Raising a lower bound with dressed operators: 6 electrons in 5 orbitals of the molecule C[SH3]

The molecule CH₆S (SMILES C[SH3]). Bond lengths in Å: S–H6, S–H7 1.34; S–H8 1.65. We keep 6 electrons in 5 delocalized RHF/cc-pVDZ orbitals, named by their main parts, and freeze the other 22. Filled in the mean field: 1 = σ(S–H6) + σ(S–H7), 2 = σ(S–H6) − σ(S–H7), 3 = σ(S–H8). Empty: 4 = σ*(S–H6) − σ*(S–H7), 5 = σ*(S–H6) + σ*(S–H7).

Let a_p and b_p remove an up and a down electron from orbital p, and E_pq = a_p†a_q + b_p†b_q. Then H = Σ h_pq E_pq + ½ Σ (pq|rs) (E_pq E_rs − δ_qr E_ps) is defined by these rounded integrals, with h_pq = h_qp and (pq|rs) = (qp|rs) = (rs|pq). Any others are set to zero. That can drop small repulsion integrals, apart from their mean field, which we add to h. With that and the rounding, this H is only a model of the active space. Energies are in millihartree.
h11 = −2955, h22 = −2579, h33 = −2151, h44 = −1894, h55 = −1913, h13 = 9, h15 = −245, h24 = −64, h35 = −49
(11|11) = 549, (11|22) = 486, (11|33) = 352, (11|44) = 431, (11|55) = 469, (22|22) = 482, (22|33) = 318, (22|44) = 440, (22|55) = 434, (33|33) = 489, (33|44) = 305, (33|55) = 316, (44|44) = 438, (44|55) = 409, (55|55) = 437
(12|12) = 137, (13|13) = 41, (14|14) = 43, (15|15) = 85, (23|23) = 20, (24|24) = 90, (25|25) = 59, (34|34) = 12, (35|35) = 21, (45|45) = 91
(11|13) = −32, (11|15) = 69, (11|24) = −10, (11|35) = 23, (22|13) = −40, (22|15) = 27, (22|35) = 28, (33|13) = 60, (33|15) = 32, (33|24) = 21, (33|35) = −24, (44|13) = −30, (44|15) = 14, (44|24) = 6, (44|35) = 29, (55|13) = −31, (55|15) = 36, (55|24) = −23, (55|35) = 26
(12|14) = −36, (12|23) = −43, (12|25) = −50, (12|34) = 22, (12|45) = 96, (13|15) = 7, (13|24) = 17, (13|35) = −9, (14|23) = 16, (14|25) = 46, (14|34) = −18, (14|45) = −45, (15|24) = 58, (15|35) = −13, (23|25) = 21, (23|34) = −5, (23|45) = −33, (24|35) = −18, (25|34) = −20, (25|45) = −58, (34|45) = 25

E₀ is the lowest energy of this finite-basis H for 6 electrons with total spin 0. ⟨H⟩ is linear in the moments γ_pq = ⟨E_pq⟩ and Γ(pq|rs) = ⟨E_pq E_rs⟩ − δ_qr γ_ps, the spin-free one- and two-electron reduced density matrices (RDMs). As H is real, we can take the state to be real, with γ_pq = γ_qp and Γ(pq|rs) = Γ(rs|pq) = Γ(qp|sr). Minimizing ⟨H⟩ over all values of the moments that meet a chosen set of necessary conditions is a semidefinite program, and gives a lower bound (the variational 2-RDM method, or bootstrap).

Our operators are the excitations E_pq, the triplet excitations M_pq = √6 b_p†a_q, the singlet pairs S_pq = b_q a_p + b_p a_q, the triplet pairs T_pq = √6 a_q a_p, the hole pairs S† and T†, and c_p = √2 a_p and c†. The square roots only clear fractions. Averaging a state over all directions of its spin leaves γ and Γ unchanged, so we always do so, for trial states too. Then γ and Γ determine the averages of our operators' products, through ⟨a_p†a_q⟩ = γ_pq/2, ⟨a_p†b_r†b_s a_q⟩ = [2Γ(pq|rs) + Γ(ps|rq)]/6 and ⟨a_p†a_r†a_s a_q⟩ = [Γ(pq|rs) − Γ(ps|rq)]/6, and the same with a and b exchanged.

The N-representability conditions that we impose are:
- Sum rules, two for the number of electrons and one for the total spin: Σ γ_pp = 6, Σ_r Γ(pq|rr) = 5γ_pq and Σ_r Γ(pr|rq) = −γ_pq.
- The square O†O has ⟨O†O⟩ ≥ 0 for every real combination O of the operators in a chosen basis, so that their moment matrix ⟨A†B⟩ is positive semidefinite. It has a block for each type of operator, and the constant 1 counts as type E. Complete blocks give the P (S, T), Q (S†, T†) and G (E, M) conditions.

For a cubic operator O, the three-body terms cancel in the anticommutator {O†, O} = O†O + OO†, which we take as its square. So ⟨{O†, O}⟩ ≥ 0 is one more condition on the same moments (Erdahl). Cubic operators in the basis get blocks of their own, with entries ⟨{A†, B}⟩. The blocks Ec and Ma hold the products E_pq c_r (spin 1/2) and M_pq a_r (spin 3/2), and if complete they give the T2 condition. Sc and Ta hold S_pq c_r (spin 1/2) and T_pq a_r (spin 3/2), and give T1. Not all are independent, as S_pq c_r + S_qr c_p + S_rp c_q = 0.

This H is small enough to diagonalize, so we do that first. To make a trial state, we take the main kets of the exact lowest state, and optimize and round their amplitudes. This trial state, which we don't normalize, gives an upper bound. In its kets, pq creates the singlet pair a_p†b_q† + a_q†b_p†, and pp creates a_p†b_p†.
ψ = 1000|11 22 33⟩ − 73|11 33 44⟩ − 47|22 33 55⟩ − 43|11 33 55⟩ + 36|12 33 45⟩ − 22|22 33 44⟩ − 21|11 23 45⟩ − 18|11 22 55⟩ − 15|13 22 44⟩ − 12|13 22 55⟩ − 11|11 22 44⟩ + 7|33 44 55⟩ − 4|15 24 33⟩ − 3|11 24 35⟩ + 3|11 44 55⟩ + 3|13 44 55⟩
Its energy is U ≈ −9646.890, and its correlation energy, counted from its first ket, is 25. The orbitals hold 1.99, 1.98, 2.00, 0.02 and 0.02 electrons, each rounded separately. By the gap we mean U minus the lower bound, and by a gain or loss a rise or fall of the lower bound. We also use E₀ to judge our progress and decide when to stop.

We start with every linear and quadratic operator in the basis. The bound is then −9647.841.

The solver's cost grows with the size of the moment matrix, so here we add dressed operators: fixed combinations of up to 6 terms, each of which takes only one row. To find candidates, we take the matrix that each cubic block would have if it were complete, as 1 − θ times its value at the minimizer plus θ times its value in ψ. We search it for small submatrices with a negative eigenvalue, and round the lowest eigenvectors of the most promising. There are three ways to use each: imposing only its own square, adding it to the basis as one operator, so that it can mix with the others in its block, and adding each of its terms separately. Each way includes the one before. At each step we try each candidate as one operator, and keep the one that gains most. Afterwards we compare the three ways for the winner and a random sample of the others. Choices are made before rounding, and ties or very near ties are broken arbitrarily. Gains, losses and computed bounds follow from the rounded gaps, so a very small gain or loss shows as zero. Moments, matrix entries, weights and other diagnostics are each rounded from unrounded values, so they can disagree in the last digits, or show as zero when small. Numbers are computed in floating point unless they are called proved. Proved bounds are rounded outwards, and the windows between them come from the printed numbers, as do percentages. By the minimizer we mean the optimal moments, taken near their analytic centre if they aren't unique.

The dual solution is a certificate: it writes ⟨H⟩ as the bound plus nonnegative terms, such as weighted squares. A term's slack is its value in ψ, so the slacks add up to the gap and show where the bound, or ψ, falls short. In a tight certificate, an operator's square can therefore have a large weight only if the operator nearly annihilates ψ. A certificate's split into squares isn't unique, so squares that we quote in different places can come from different splits. If a square averages to −v at the minimizer, forcing it up to zero should raise the bound by about kv²/2, where k is its stiffness. A new operator often gains more than that, since it allows other squares too. One extra solve gives the stiffness of every square: 1/k = gᵀ(∇²Φ)⁻¹g, where g is the gradient of that average with respect to the independent moments, and Φ = −μ Σ log det is the interior-point solver's barrier, summed over the blocks and scalar inequalities, at the central path's point with μ = gap/200.

Step 1. The gap is 0.951. We try 14 candidates, and show 6.
The minimizer has γ44 = 0.0215 (0.0199 in ψ) and Γ(45|54) = 0.0035 (0.0069 in ψ; coefficient 91 in ⟨H⟩, counting every term with this moment). For A = S45c2, B = S44c1, C = S55c1 and D = S44c3,
⟨{A†, A}⟩ = 4 − 2γ22 − 2γ44 − 2γ55 + Γ(22|44) + Γ(22|55) + 2Γ(44|55) + 2Γ(45|54) = 0.0226
⟨{A†, B}⟩ = 2Γ(12|45) = −0.0399, ⟨{B†, B}⟩ = 8 − 4γ11 − 8γ44 + 4Γ(11|44) + 4Γ(44|44) = 0.071
⟨{A†, C}⟩ = 2Γ(12|54) = −0.0181, ⟨{B†, C}⟩ = 4Γ(45|45) = 0.0424, ⟨{C†, C}⟩ = 8 − 4γ11 − 8γ55 + 4Γ(11|55) + 4Γ(55|55) = 0.024
⟨{A†, D}⟩ = 2Γ(23|54) = 0.019, ⟨{B†, D}⟩ = −4γ13 + 4Γ(13|44) = −0.001, ⟨{C†, D}⟩ = 0, ⟨{D†, D}⟩ = 8 − 4γ33 − 8γ44 + 4Γ(33|44) + 4Γ(44|44) = 0.06
So O = A + 0.9B − 0.6C − 0.3D has ⟨{O†, O}⟩ = −0.013, against 0.0018 in ψ.
θ | O | ⟨{O†, O}⟩ | in ψ | k | kv²/2 | gain from its square | as one operator | as separate terms
0 | E21c4 + 0.8 E45c4 + 0.4 E31c5 − 0.06 E51c1 − 0.05 E42c1 − 0.04 E41c2 | −0.0061 | 0.0044 | 18000 | 0.33 | 0.216 | 0.216 | 0.235
0 | M21a4 + 0.8 M22a5 + 0.7 M12a4 − 0.4 M23a4 − 0.4 M32a4 − 0.03 M41a2 | −0.014 | 0.0025 | 8700 | 0.85 | 0.427 | 0.427 | 0.546
0.7 | M51a4 + 0.7 M41a5 + 0.6 M52a5 − 0.5 M42a4 − 0.3 M53a4 + 0.01 M34a5 | −0.013 | 0.0007 | 9800 | 0.83 | 0.563 | 0.563 | 0.640
0 | S44c1 + S45c2 − 0.7 S55c1 − 0.5 S24c5 − 0.3 S44c3 | −0.018 | 0.0043 | 3100 | 0.50 | 0.327 | 0.327 | 0.413
0.7 | S55c2 − 0.9 S44c2 + 0.8 S45c1 − 0.4 S45c3 + 0.03 S13c2 | −0.017 | 0.0003 | 2400 | 0.35 | 0.355 | 0.355 | 0.601
0 | S45c2 + 0.9 S44c1 − 0.6 S55c1 − 0.3 S44c3 | −0.013 | 0.0018 | 4600 | 0.39 | 0.268 | 0.268 | 0.387
We keep M51a4 + 0.7 M41a5 + 0.6 M52a5 − 0.5 M42a4 − 0.3 M53a4 + 0.01 M34a5. Since M53a4 takes an electron from the nearly empty orbital 4, and its adjoint puts an electron into the nearly full σ(S–H8), both nearly annihilate ψ, and its square averages to only 0.038 there.

Step 2. The gap is 0.388. We try 11 candidates, and show 4.
Slack in each block or other part of the certificate, leaving out any that rounds to zero: E 0.145, M 0.069, S 0.024, S† 0.060, T† 0.047, Ma 0.043.
Terms with most slack, taking at most one from each block: the square of E12 − 0.77 E25 + 0.74 E54 + 0.72 E45 + … with weight 69 has 0.08; the square of M51a4 + 0.7 M41a5 + 0.6 M52a5 − 0.5 M42a4 + … with weight 59 has 0.044.
The minimizer has Γ(45|54) = 0.0047 (0.0069 in ψ; coefficient 91 in ⟨H⟩) and γ44 = 0.0216 (0.0199 in ψ). For A = S45c1, B = S55c2, C = S23c1 and D = S11c2,
⟨{A†, A}⟩ = 4 − 2γ11 − 2γ44 − 2γ55 + Γ(11|44) + Γ(11|55) + 2Γ(44|55) + 2Γ(45|54) = 0.02494
⟨{A†, B}⟩ = 2Γ(12|45) = −0.0378, ⟨{B†, B}⟩ = 8 − 4γ22 − 8γ55 + 4Γ(22|55) + 4Γ(55|55) = 0.0710
⟨{A†, C}⟩ = 2Γ(24|35) + 2Γ(25|34) = 0.161, ⟨{B†, C}⟩ = −2Γ(15|35) = −0.045, ⟨{C†, C}⟩ = 4 − 2γ11 − 2γ22 − 2γ33 + Γ(11|22) + Γ(11|33) + 2Γ(22|33) + 2Γ(23|32) = 3.94
⟨{A†, D}⟩ = −2Γ(14|25) − 2Γ(15|24) = 0.289, ⟨{B†, D}⟩ = 4Γ(15|15) = −0.396, ⟨{C†, D}⟩ = 2γ13 − 2Γ(11|13) − 2Γ(12|23) − 2Γ(13|22) = 0.00, ⟨{D†, D}⟩ = 8 − 8γ11 − 4γ22 + 4Γ(11|11) + 4Γ(11|22) = 7.87
So O = A + 0.4B − 0.04C − 0.02D has ⟨{O†, O}⟩ = −0.0012, against 0.0014 in ψ.
θ | O | ⟨{O†, O}⟩ | in ψ | k | kv²/2 | gain from its square | as one operator | as separate terms
0 | M52a5 + 0.9 M11a2 + 0.6 M51a4 + 0.5 M12a3 − 0.3 M53a4 | −0.0046 | 0.0016 | 5300 | 0.056 | 0.053 | 0.083 | 0.084
0 | S45c1 + 0.4 S55c2 − 0.04 S23c1 − 0.02 S11c2 | −0.0012 | 0.0014 | 26000 | 0.019 | 0.017 | 0.017 | 0.024
0.7 | S45c1 + 0.5 S55c2 − 0.03 S23c1 − 0.01 S11c2 + 0.01 S12c3 + 0.01 S33c2 | −0.0023 | 0.00022 | 33000 | 0.087 | 0.093 | 0.093 | 0.108
0 | S15c4 − 0.4 S55c2 + 0.3 S45c3 + 0.2 S25c1 | −0.0015 | 0.00084 | 28000 | 0.032 | 0.036 | 0.036 | 0.036
We keep S45c1 + 0.5 S55c2 − 0.03 S23c1 − 0.01 S11c2 + 0.01 S12c3 + 0.01 S33c2. Since S55c2 takes an electron from the nearly empty orbital 5, and its adjoint puts an electron into the nearly full σ(S–H6) − σ(S–H7), both nearly annihilate ψ, and its square averages to only 0.064 there.

Step 3. The gap is 0.295. We try 10 candidates, and show 5.
The minimizer has Γ(44|55) = 0.0086 (0.0075 in ψ) and Γ(44|44) = 0.0138 (0.0127 in ψ). For A = M52a4, B = M41a4 and C = M53a5,
⟨{A†, A}⟩ = 3γ55 + Γ(22|44) − 2Γ(22|55) − Γ(24|42) − Γ(25|52) − 2Γ(44|55) − Γ(45|54) = 0.01360
⟨{A†, B}⟩ = −2Γ(12|54) − Γ(14|52) = 0.01531, ⟨{B†, B}⟩ = 3γ44 − Γ(11|44) − 2Γ(14|41) − 3Γ(44|44) = 0.0227
⟨{A†, C}⟩ = Γ(23|45) − Γ(25|43) = 0.0095, ⟨{B†, C}⟩ = 0, ⟨{C†, C}⟩ = 3γ55 − Γ(33|55) − 2Γ(35|53) − 3Γ(55|55) = 0.0222
So O = A − 0.7B − 0.4C has ⟨{O†, O}⟩ = −0.00076, against 0.00060 in ψ.
θ | O | ⟨{O†, O}⟩ | in ψ | k | kv²/2 | gain from its square | as one operator | as separate terms
0 | M44a5 − 0.8 M52a4 − 0.5 M42a5 − 0.4 M22a5 − 0.3 M21a4 | −0.0030 | 0.0012 | 1700 | 0.008 | 0.006 | 0.006 | 0.008
0.7 | M44a5 − 0.5 M52a4 − 0.4 M22a5 − 0.3 M21a4 − 0.3 M42a5 + 0.1 M13a5 | −0.0024 | 0.00038 | 4000 | 0.012 | 0.009 | 0.009 | 0.013
0 | M54a5 + 0.9 M52a5 + 0.6 M51a4 − 0.2 M53a4 | −0.0014 | 0.0013 | 6500 | 0.006 | 0.008 | 0.011 | 0.013
0 | M52a4 − 0.7 M41a4 − 0.4 M53a5 | −0.00076 | 0.00060 | 20000 | 0.006 | 0.006 | 0.006 | 0.007
0.7 | S22c4 + 0.4 S13c4 − 0.3 S11c4 − 0.13 S33c4 + 0.02 S55c4 | −0.0011 | 0.00016 | 7000 | 0.004 | 0.005 | 0.005 | 0.007
We keep M54a5 + 0.9 M52a5 + 0.6 M51a4 − 0.2 M53a4.

Step 4. The gap is 0.284. We try 12 candidates, and show 5.
The minimizer has γ44 = 0.0210 (0.0199 in ψ) and Γ(22|44) = 0.0107 (0.0114 in ψ). For A = S22c4, B = S12c5, C = S13c4 and D = S33c4,
⟨{A†, A}⟩ = 8 − 8γ22 − 4γ44 + 4Γ(22|22) + 4Γ(22|44) = 0.01771
⟨{A†, B}⟩ = 2Γ(12|54) = −0.01967, ⟨{B†, B}⟩ = 4 − 2γ11 − 2γ22 − 2γ55 + 2Γ(11|22) + Γ(11|55) + 2Γ(12|21) + Γ(22|55) = 0.0267
⟨{A†, C}⟩ = 4Γ(12|32) = −0.0129, ⟨{B†, C}⟩ = Γ(23|54) = 0.0091, ⟨{C†, C}⟩ = 4 − 2γ11 − 2γ33 − 2γ44 + 2Γ(11|33) + Γ(11|44) + 2Γ(13|31) + Γ(33|44) = 0.033
⟨{A†, D}⟩ = 4Γ(23|23) = 0.0139, ⟨{B†, D}⟩ = 0, ⟨{C†, D}⟩ = −4γ13 + 4Γ(13|33) + 2Γ(13|44) = 0.0058, ⟨{D†, D}⟩ = 8 − 8γ33 − 4γ44 + 4Γ(33|33) + 4Γ(33|44) = 0.075
So O = A + 0.6B + 0.2C − 0.2D has ⟨{O†, O}⟩ = −0.0010, against 0.0018 in ψ.
θ | O | ⟨{O†, O}⟩ | in ψ | k | kv²/2 | gain from its square | as one operator | as separate terms
0 | E15c1 − 0.93 E24c1 − 0.5 E12c4 + 0.5 E22c5 + 0.2 E44c5 − 0.03 E42c1 | −0.00018 | 0.0016 | 8300 | <0.001 | 0.000 | 0.000 | 0.000
0 | M12a4 − 0.5 M32a4 + 0.4 M21a4 − 0.4 M22a5 − 0.2 M23a4 − 0.02 M41a2 | −0.0016 | 0.00060 | 12000 | 0.015 | 0.015 | 0.015 | 0.018
0.7 | M54a5 + 0.8 M11a4 − 0.5 M21a5 + 0.4 M12a5 − 0.2 M13a4 + 0.14 M32a5 | −0.0019 | 0.00013 | 14000 | 0.025 | 0.028 | 0.035 | 0.047
0 | S22c4 + 0.6 S12c5 + 0.2 S13c4 − 0.2 S33c4 | −0.0010 | 0.0018 | 6800 | 0.003 | 0.003 | 0.005 | 0.011
0 | S15c2 − 0.9 S22c4 − 0.4 S13c4 − 0.3 S14c3 + 0.2 S33c4 | −0.0015 | 0.0013 | 7800 | 0.009 | 0.008 | 0.011 | 0.012
We keep M54a5 + 0.8 M11a4 − 0.5 M21a5 + 0.4 M12a5 − 0.2 M13a4 + 0.14 M32a5.

Step 5. The gap is 0.249. We try 10 candidates, and show 4.
Terms with most slack: the square of E25 + 0.89 E14 − 0.61 E12 − 0.54 E45 + … with weight 80 has 0.06; the square of M51a4 + 0.69 M52a5 + 0.63 M41a5 − 0.45 M42a4 + … with weight 39 has 0.028.
The minimizer has Γ(22|44) = 0.0103 (0.0114 in ψ) and γ44 = 0.0209 (0.0199 in ψ). For A = S22c4, B = S12c5, C = S13c4 and D = S33c4,
⟨{A†, A}⟩ = 8 − 8γ22 − 4γ44 + 4Γ(22|22) + 4Γ(22|44) = 0.01651
⟨{A†, B}⟩ = 2Γ(12|54) = −0.01939, ⟨{B†, B}⟩ = 4 − 2γ11 − 2γ22 − 2γ55 + 2Γ(11|22) + Γ(11|55) + 2Γ(12|21) + Γ(22|55) = 0.0266
⟨{A†, C}⟩ = 4Γ(12|32) = −0.0120, ⟨{B†, C}⟩ = Γ(23|54) = 0.0091, ⟨{C†, C}⟩ = 4 − 2γ11 − 2γ33 − 2γ44 + 2Γ(11|33) + Γ(11|44) + 2Γ(13|31) + Γ(33|44) = 0.033
⟨{A†, D}⟩ = 4Γ(23|23) = 0.0130, ⟨{B†, D}⟩ = 0, ⟨{C†, D}⟩ = −4γ13 + 4Γ(13|33) + 2Γ(13|44) = 0.006, ⟨{D†, D}⟩ = 8 − 8γ33 − 4γ44 + 4Γ(33|33) + 4Γ(33|44) = 0.074
So O = A + 0.6B + 0.2C − 0.2D has ⟨{O†, O}⟩ = −0.0012, against 0.0018 in ψ.
θ | O | ⟨{O†, O}⟩ | in ψ | k | kv²/2 | gain from its square | as one operator | as separate terms
0.7 | M44a5 − 0.3 M22a5 − 0.2 M21a4 + 0.1 M12a4 − 0.004 M51a3 | −0.00073 | 0.000069 | 19000 | 0.005 | 0.006 | 0.006 | 0.007
0 | S22c4 + 0.6 S12c5 + 0.2 S13c4 − 0.2 S33c4 | −0.0012 | 0.0018 | 5900 | 0.004 | 0.004 | 0.007 | 0.015
0 | S44c2 − 0.5 S55c2 − 0.1 S35c2 − 0.02 S13c2 | −0.0012 | 0.00055 | 8200 | 0.006 | 0.007 | 0.008 | 0.023
0.7 | S22c4 + 0.3 S13c4 − 0.2 S11c4 + 0.2 S12c5 − 0.14 S33c4 + 0.02 S55c4 | −0.0018 | 0.00012 | 9000 | 0.015 | 0.017 | 0.028 | 0.039
We keep S22c4 + 0.3 S13c4 − 0.2 S11c4 + 0.2 S12c5 − 0.14 S33c4 + 0.02 S55c4. To see why S22c4 and S55c4 go together, note that (S22c4)†|11 33 55⟩ = (S55c4)†|11 22 33⟩. These kets have amplitudes −43 and 1000 in ψ, so they cancel in the adjoint of S22c4 + 0.043 S55c4. Its square averages to 0.0081 in ψ, against 0.023 for S22c4 alone.

Step 6. The gap is 0.221. We try 9 candidates, and show 5.
The minimizer has Γ(12|14) = 0.0004 (0.0000 in ψ; coefficient −72 in ⟨H⟩). For A = M21a2, B = M22a3 and C = M12a4,
⟨{A†, A}⟩ = 3γ22 − Γ(11|22) − 2Γ(12|21) − 3Γ(22|22) = 0.00391
⟨{A†, B}⟩ = 2Γ(12|23) + Γ(13|22) = −0.00864, ⟨{B†, B}⟩ = 3γ22 − 3Γ(22|22) − Γ(22|33) − 2Γ(23|32) = 0.0173
⟨{A†, C}⟩ = 3Γ(12|14) = 0.0013, ⟨{B†, C}⟩ = −2Γ(12|34) − Γ(14|32) = 0.0007, ⟨{C†, C}⟩ = 3γ11 − 2Γ(11|22) − 2Γ(11|44) − Γ(12|21) − Γ(14|41) + Γ(22|44) − Γ(24|42) = 0.015
So O = A + 0.5B − 0.1C has ⟨{O†, O}⟩ = −0.00059, against 0.00047 in ψ.
θ | O | ⟨{O†, O}⟩ | in ψ | k | kv²/2 | gain from its square | as one operator | as separate terms
0.7 | M21a2 − 0.7 M11a3 − 0.5 M52a4 − 0.3 M31a3 − 0.3 M42a5 − 0.1 M43a4 | −0.0012 | 0.00006 | 15000 | 0.011 | 0.012 | 0.012 | 0.016
0 | M21a2 − 0.7 M12a4 + 0.5 M22a3 + 0.5 M22a5 + 0.3 M32a4 | −0.0017 | 0.0012 | 5500 | 0.008 | 0.007 | 0.007 | 0.009
0 | M21a2 + 0.5 M22a3 − 0.1 M12a4 | −0.00059 | 0.00047 | 24000 | 0.004 | 0.004 | 0.004 | 0.004
0 | S24c5 − 0.4 S25c4 − 0.4 S44c1 + 0.3 S55c1 − 0.1 S11c5 | −0.00045 | 0.00056 | 10000 | 0.001 | 0.001 | 0.001 | 0.001
0 | S24c5 − 0.5 S44c1 + 0.3 S55c1 − 0.1 S11c5 + 0.1 S44c3 | −0.00026 | 0.00062 | 22000 | 0.001 | 0.001 | 0.001 | 0.001
We keep M21a2 − 0.7 M11a3 − 0.5 M52a4 − 0.3 M31a3 − 0.3 M42a5 − 0.1 M43a4.

Step 7. The gap is 0.209. We try 7 candidates, and show 5.
The minimizer has γ15 = −0.010 (0.000 in ψ; coefficient −490 in ⟨H⟩) and γ24 = 0.005 (0.000 in ψ; coefficient −128 in ⟨H⟩). For A = M43a4, B = M53a5, C = M13a5 and D = M23a4,
⟨{A†, A}⟩ = 3γ44 − Γ(33|44) − 2Γ(34|43) − 3Γ(44|44) = 0.02010
⟨{A†, B}⟩ = −Γ(44|55) − 2Γ(45|54) = −0.020872, ⟨{B†, B}⟩ = 3γ55 − Γ(33|55) − 2Γ(35|53) − 3Γ(55|55) = 0.02203
⟨{A†, C}⟩ = −2Γ(14|45) − Γ(15|44) = 0.00030, ⟨{B†, C}⟩ = 3γ15 − Γ(13|35) − 2Γ(15|33) − 3Γ(15|55) = −0.00171, ⟨{C†, C}⟩ = 3γ11 − 2Γ(11|33) − 2Γ(11|55) − Γ(13|31) − Γ(15|51) + Γ(33|55) − Γ(35|53) = 0.0248
⟨{A†, D}⟩ = 3γ24 − Γ(23|34) − 2Γ(24|33) − 3Γ(24|44) = 0.00170, ⟨{B†, D}⟩ = −Γ(24|55) − 2Γ(25|54) = −0.00087, ⟨{C†, D}⟩ = −2Γ(12|45) − Γ(15|42) = 0.0277, ⟨{D†, D}⟩ = 3γ22 − 2Γ(22|33) − 2Γ(22|44) − Γ(23|32) − Γ(24|42) + Γ(33|44) − Γ(34|43) = 0.0445
So O = A + 0.96B + 0.25C − 0.2D has ⟨{O†, O}⟩ = −0.00013, against 0.0010 in ψ.
θ | O | ⟨{O†, O}⟩ | in ψ | k | kv²/2 | gain from its square | as one operator | as separate terms
0 | M41a4 − 0.9 M31a5 − 0.8 M32a4 + 0.7 M42a5 − 0.5 M43a4 + 0.02 M51a3 | −0.0010 | 0.0033 | 2100 | 0.001 | 0.001 | 0.003 | 0.005
0 | M44a5 − 0.7 M41a4 − 0.6 M42a5 − 0.4 M53a5 + 0.1 M32a4 | −0.0013 | 0.0013 | 4800 | 0.004 | 0.004 | 0.005 | 0.006
0 | M43a4 + M53a5 + 0.34 M13a5 − 0.23 M23a4 + 0.1 M31a5 | −0.00020 | 0.0010 | 39000 | 0.001 | 0.001 | 0.007 | 0.009
0 | M43a4 + 0.96 M53a5 + 0.25 M13a5 − 0.2 M23a4 | −0.00013 | 0.0010 | 52000 | <0.001 | 0.001 | 0.004 | 0.007
0 | S55c1 + 0.5 S45c2 − 0.25 S44c1 − 0.2 S55c3 + 0.015 S33c1 | −0.00060 | 0.00079 | 7100 | 0.001 | 0.002 | 0.002 | 0.002
We keep M43a4 + M53a5 + 0.34 M13a5 − 0.23 M23a4 + 0.1 M31a5.

Step 8. The gap is 0.202. We try 7 candidates, and show 5.
Slack by part: E 0.069, M 0.018, S 0.008, S† 0.024, T† 0.023, Ma 0.038, Sc 0.022.
The minimizer has Γ(44|44) = 0.0135 (0.0127 in ψ) and Γ(44|55) = 0.0087 (0.0075 in ψ). For A = M44a5, B = M41a4, C = M42a5 and D = M43a4,
⟨{A†, A}⟩ = 3γ44 − 3Γ(44|44) − Γ(44|55) − 2Γ(45|54) = 0.00065
⟨{A†, B}⟩ = 2Γ(14|45) + Γ(15|44) = −0.00007, ⟨{B†, B}⟩ = 3γ44 − Γ(11|44) − 2Γ(14|41) − 3Γ(44|44) = 0.0225
⟨{A†, C}⟩ = −3Γ(24|44) + Γ(24|55) − Γ(25|54) = 0.00178, ⟨{B†, C}⟩ = Γ(12|45) − Γ(15|42) = −0.02966, ⟨{C†, C}⟩ = 3γ44 − 2Γ(22|44) + Γ(22|55) − Γ(24|42) − Γ(25|52) − 2Γ(44|55) − Γ(45|54) = 0.0491
⟨{A†, D}⟩ = 2Γ(34|45) + Γ(35|44) = −0.0004, ⟨{B†, D}⟩ = −Γ(13|44) − 2Γ(14|43) = 0.0006, ⟨{C†, D}⟩ = Γ(23|54) − Γ(24|53) = 0.0121, ⟨{D†, D}⟩ = 3γ44 − Γ(33|44) − 2Γ(34|43) − 3Γ(44|44) = 0.0199
So O = A − 0.8B − 0.6C + 0.4D has ⟨{O†, O}⟩ = −0.0011, against 0.0015 in ψ.
θ | O | ⟨{O†, O}⟩ | in ψ | k | kv²/2 | gain from its square | as one operator | as separate terms
0 | M44a5 − 0.9 M41a4 − 0.7 M42a5 + 0.5 M43a4 + 0.4 M32a4 + 0.3 M31a5 | −0.0024 | 0.0024 | 2500 | 0.007 | 0.006 | 0.011 | 0.013
0 | M44a5 − 0.8 M41a4 − 0.6 M42a5 + 0.4 M43a4 + 0.1 M32a4 | −0.0014 | 0.0016 | 4200 | 0.004 | 0.004 | 0.006 | 0.006
0 | M44a5 − 0.8 M41a4 − 0.6 M42a5 − 0.4 M53a5 | −0.0012 | 0.0011 | 4300 | 0.003 | 0.003 | 0.003 | 0.003
0 | M44a5 − 0.8 M41a4 − 0.6 M42a5 + 0.4 M43a4 | −0.0011 | 0.0015 | 4200 | 0.003 | 0.002 | 0.004 | 0.004
0 | S15c4 − 0.8 S35c4 + 0.5 S45c3 − 0.5 S55c2 + 0.05 S12c3 | −0.00057 | 0.00066 | 5400 | 0.001 | 0.001 | 0.008 | 0.014
We keep M44a5 − 0.9 M41a4 − 0.7 M42a5 + 0.5 M43a4 + 0.4 M32a4 + 0.3 M31a5.

Step 9. The gap is 0.191. We try 7 candidates, and show 5.
θ | O | ⟨{O†, O}⟩ | in ψ | k | kv²/2 | gain from its square | as one operator | as separate terms
0 | M12a4 + 0.8 M21a4 − 0.5 M23a4 − 0.5 M32a4 − 0.03 M41a2 − 0.01 M42a3 | −0.00084 | 0.00034 | 10000 | 0.004 | 0.005 | 0.014 | 0.021
0 | M12a4 + 0.8 M21a4 − 0.5 M32a4 − 0.3 M23a4 − 0.03 M41a2 | −0.00067 | 0.00057 | 12000 | 0.003 | 0.004 | 0.014 | 0.016
0 | M31a2 − 0.5 M12a3 − 0.1 M52a5 + 0.04 M53a4 | −0.00033 | 0.00054 | 10000 | 0.001 | 0.001 | 0.005 | 0.010
0 | M31a5 + 0.8 M32a4 + 0.4 M13a5 − 0.34 M12a4 − 0.03 M53a5 | −0.00011 | 0.00038 | 77000 | <0.001 | 0.001 | 0.007 | 0.010
0 | S15c4 − 0.9 S35c4 + 0.5 S45c3 − 0.5 S55c2 + 0.06 S12c3 | −0.00066 | 0.00093 | 4500 | 0.001 | 0.001 | 0.007 | 0.016
We keep M12a4 + 0.8 M21a4 − 0.5 M23a4 − 0.5 M32a4 − 0.03 M41a2 − 0.01 M42a3. Note that M21a4|11 33 44⟩ = −M41a2|11 22 33⟩. These kets have amplitudes −73 and 1000 in ψ, so they cancel in M21a4 − 0.073 M41a2. Its square averages to 0.016 in ψ, against 0.048 for M21a4 alone.

Step 10. The gap is 0.177. We try 11 candidates, and show 4.
Terms with most slack: the square of E25 + 0.99 E14 − 0.59 E12 − 0.54 E45 + … with weight 51 has 0.031; the square of T15† + 0.77 T24† − 0.03 T35† + 0.03 T13† with weight 92 has 0.022; the square of S45c1 + 0.5 S55c2 + 0.25 S22c4 + 0.07 S13c4 + … with weight 93 has 0.021.
θ | O | ⟨{O†, O}⟩ | in ψ | k | kv²/2 | gain from its square | as one operator | as separate terms
0 | M21a5 + 0.9 M22a4 − 0.6 M11a4 − 0.4 M12a5 − 0.3 M23a5 | −0.00071 | 0.00029 | 13000 | 0.003 | 0.003 | 0.003 | 0.008
0 | M31a5 + 0.7 M32a4 + 0.6 M13a5 − 0.34 M12a4 − 0.15 M23a4 | −0.00016 | 0.00042 | 74000 | 0.001 | 0.001 | 0.003 | 0.008
0.7 | S55c1 + 0.94 S45c2 − 0.4 S55c3 + 0.19 S44c1 + 0.02 S22c1 + 0.016 S33c1 | −0.0012 | 0.00025 | 16000 | 0.012 | 0.015 | 0.015 | 0.018
0.7 | S55c1 + 0.7 S45c2 − 0.3 S55c3 + 0.015 S22c1 + 0.015 S33c1 | −0.00095 | 0.00025 | 14000 | 0.006 | 0.009 | 0.009 | 0.009
We keep S55c1 + 0.94 S45c2 − 0.4 S55c3 + 0.19 S44c1 + 0.02 S22c1 + 0.016 S33c1.

Step 11. The gap is 0.162. We try 9 candidates, and show 6.
θ | O | ⟨{O†, O}⟩ | in ψ | k | kv²/2 | gain from its square | as one operator | as separate terms
0 | M11a5 + 0.8 M23a4 − 0.7 M21a4 − 0.6 M31a5 + 0.06 M42a3 + 0.04 M51a3 | −0.0011 | 0.00038 | 7900 | 0.005 | 0.004 | 0.006 | 0.013
0 | M44a5 − 0.6 M11a5 − 0.2 M12a4 + 0.2 M21a4 | −0.00037 | 0.00023 | 23000 | 0.002 | 0.001 | 0.001 | 0.004
0 | M54a5 + 0.4 M22a4 + 0.3 M21a5 − 0.2 M13a4 + 0.1 M32a5 | −0.00037 | 0.00012 | 31000 | 0.002 | 0.001 | 0.002 | 0.006
0 | M54a5 + 0.2 M22a4 − 0.1 M13a4 + 0.1 M32a5 | −0.00022 | 0.00011 | 76000 | 0.002 | 0.001 | 0.003 | 0.005
0 | S44c1 + S45c2 − 0.9 S25c4 − 0.8 S44c3 − 0.03 S22c3 + 0.02 S22c1 | −0.0023 | 0.00037 | 2200 | 0.006 | 0.004 | 0.006 | 0.021
0.7 | S25c4 + 0.5 S44c3 − 0.22 S44c1 + 0.025 S22c3 + 0.008 S11c3 + 0.005 S33c1 | −0.00055 | 0.000034 | 22000 | 0.003 | 0.002 | 0.003 | 0.013
We keep M11a5 + 0.8 M23a4 − 0.7 M21a4 − 0.6 M31a5 + 0.06 M42a3 + 0.04 M51a3. Note that M23a4|11 33 44⟩ = M42a3|11 22 33⟩. These kets have amplitudes −73 and 1000 in ψ, so they cancel in M23a4 + 0.073 M42a3. Its square averages to 0.010 in ψ, against 0.042 for M23a4 alone.

With 11 dressed operators, the bound is −9647.046 and the gap is 0.156. We stop here to keep the program small. The operators' squares alone would leave a gap of 0.222, and their separate terms (49 operators) would leave 0.079.
For comparison, a greedy search with up to 11 plain operators picks these, with the gap after each: M41a5, M51a4, M52a5 and M53a4 → 0.409; M34a5 → 0.321; M14a5 → 0.284; M42a4 → 0.262; M22a4 → 0.247; M54a5 → 0.239; M12a3 → 0.230; M11a2 → 0.216.

Completing every cubic block would leave a gap of 0.026.

The sum-of-squares certificate for the conditions that we chose, rounded to rational numbers and verified in exact arithmetic, proves E₀ ≥ −9647.046. These are some of its main squares:
weight | operator | slack
235 | S12† − 0.36 S23† + 0.09 S45† − 0.06 S25† + … | 0.004
159 | E15 + 0.89 E24 + 0.18 E35 + 0.28 + … | 0.019
118 | S11† + 0.36 S22† + 0.12 S33† + 0.1 S15† + … | 0.004
100 | E14 + 0.93 E25 − 0.19 E12 − 0.15 E54 + … | 0.011
56 | M15 + 0.43 M24 + 0.37 M44 + 0.37 M55 + … | 0.007
42 | S55 + 0.93 S44 + 0.11 S22 + 0.07 S11 + … | 0.003
Note that S12†|12 33 45⟩ = −2 S45†|11 22 33⟩ and S12†|15 24 33⟩ = S45†|11 22 33⟩. In ψ, |12 33 45⟩, |15 24 33⟩ and |11 22 33⟩ have amplitudes 36, −4 and 1000, so they cancel in S12† + 0.076 S45†. Its square averages to less than 0.00001 in ψ, against 0.011 for S12† alone.

With the trial state, we have proved −9647.046 ≤ E₀ ≤ −9646.889, a window of 0.157, or 0.63% of ψ's correlation energy. Our earlier diagonalization gave E₀ ≈ −9646.915, so the lower bound is off by 0.131 and the upper by 0.026.